Free energy of the spin-½ XYZ model on the PtS net with two types of bond at T = 30

The infinite PtS net has sites A, B, C and D in each cell (x,y,z). With a bare letter meaning cell 0, the bonds of type 1 are the translates of A–B, A–B(−1,0,0), A–D(0,0,−1) and A–D(−1,0,−1); those of type 2 are the translates of B–C, B–C(0,−1,0), C–D and C–D(0,1,0). Each site has Pauli matrices X, Y, Z, and H is the sum of XᵢXⱼ − 2 YᵢYⱼ + 4 ZᵢZⱼ over bonds of type 1 and 2 XᵢXⱼ − 4 YᵢYⱼ + 8 ZᵢZⱼ over bonds of type 2. Bound f = −T ln tr e^(−H/T) per site.

Bounds are rounded outwards (lower ones down, upper ones up). Gaps and their scale Δ come from the printed numbers, and Δ is rounded up.

Cover the lattice with copies of a tile of N sites. The product of their Gibbs states gives Nf ≤ −T ln tr e^(−H_tile/T) + ⟨cut bonds⟩ (Gibbs–Bogoliubov). For a lower bound, put bonds related by H's symmetries in one class, and divide each coupling in the tile by the share of its class that the tiles keep. H is then the mean of that tiling's symmetric images, and as f is concave in H, Nf is at least the scaled tile's free energy.

The tile 1 = A, 2 = B, 3 = C, 4 = D has these levels.
even number of ↓: −20.789, −20.237, −5.385, −5.283, 0.952, 3.721, 21.900, 25.120
odd number of ↓: −14.229, −12.561, −6.070, −5.384, 1.754, 2.986, 16.191, 17.314
With them unrounded, the trace is e^(0.69) + e^(0.67) + e^(0.47) + e^(0.42) + e^(0.20) + … ≈ 17.6595, and the cut bonds average zero, so f ≤ −21.5345. Scaling 1–2 by 4 and 2–3, 3–4 by 2 makes the trace e^(1.68) + e^(1.61) + e^(14/15) + e^(0.71) + e^(0.61) + … ≈ 25.871, so f ≥ −24.3985.

These are the bounds from the tiles found to keep the most squared coupling, with times that leave out that search.
N | bonds kept | f ≥ | f ≤ | time
4 | 3 of 8 | −24.3985 | −21.5345 | 0.01 s
8 | 8 of 16 | −23.7218 | −21.8704 | 0.04 s

Now order the sites by z, then y, then x, then letter. Give each a shield, a few earlier sites, and let h be its bonds to earlier sites. By strong subadditivity, f is at least the mean over sites of ⟨h⟩ − T[S(site and shield) − S(shield)]. Each term alone is at least −T ln λmax(R), where R is e^(−h/T) traced over the site.
A has the earlier neighbours B(−1,0,0), D(0,0,−1), D(−1,0,−1), and R has eigenvalues 2.023 (×4), 2.053 (×2), 2.178 (×2). Its shield then grows by C(0,−1,0).
B has the earlier neighbours A, C(0,−1,0), and R has eigenvalues 2.022, 2.062, 2.171, 2.198. Its shield then grows by D(1,0,−1), D(0,0,−1).
C has the earlier neighbour B, and R = 2.090. Its shield then grows by C(0,−1,0), D(0,1,−1), D(1,1,−1).
D has the earlier neighbours C, C(0,−1,0), and R has eigenvalues 2.000, 2.079, 2.299, 2.354. Its shield then grows by D(−1,0,0), C(1,−1,0).
So −(15/2) ln(2.178 × 2.198 × 2.090 × 2.354) gives f ≥ −23.70. The Markov entropy decomposition instead minimizes that mean over density matrices that agree wherever their images under H's symmetries overlap, with shields grown to k sites. Its gap to the best tiling's f ≤ −21.8704 is given relative to Δ = 1.72, the most that the best lower bound lets f lie below −T ln 2.
k | unknown averages | f ≥ | gap/Δ | time
1 | 42 | −23.2994 | 83% | 0.2 s
2 | 42 | −22.9776 | 64% | 0.2 s
3 | 117 | −22.7728 | 52% | 0.3 s
4 | 468 | −22.5128 | 37% | 1 s

These are some uncertified averages in the density matrices that attain those bounds.
average | k = 1 | k = 2 | k = 4
⟨XX⟩ on A, B | −0.008 | −0.011 | −0.022
⟨YY⟩ on A, B | 0.036 | 0.045 | 0.057
⟨ZZ⟩ on A, B | −0.363 | −0.318 | −0.159
⟨XX⟩ on B, C | −0.016 | −0.024 | −0.029
⟨YY⟩ on B, C | 0.082 | 0.096 | 0.108
⟨ZZ⟩ on B, C | −0.366 | −0.314 | −0.276
⟨ZZ⟩ on B(−1,0,0), D(0,0,−1) | 0.972 | 0.950 | 0.132
⟨ZZ⟩ on B(−1,0,0), D(−1,0,−1) | 0.972 | 0.950 | 0.071
⟨ZZ⟩ on D(0,0,−1), D(−1,0,−1) | 0.972 | 0.950 | 0.131

With translations as the only lattice symmetry, k = 3 gives −22.8567. For comparison, the high-temperature series −T ln 2 − (105/2)T⁻¹ + 72T⁻² + (805/2)T⁻³ is no bound. It is set beside the bounds on f here.
T | k = 3 ≥ | tiles ≤ | series
120 | −83.668 | −83.458 | −83.610
60 | −42.570 | −42.142 | −42.442
30 | −22.773 | −21.870 | −22.450
15 | −14.381 | −12.417 | −13.458
15/2 | −12.271 | −8.665 | −9.965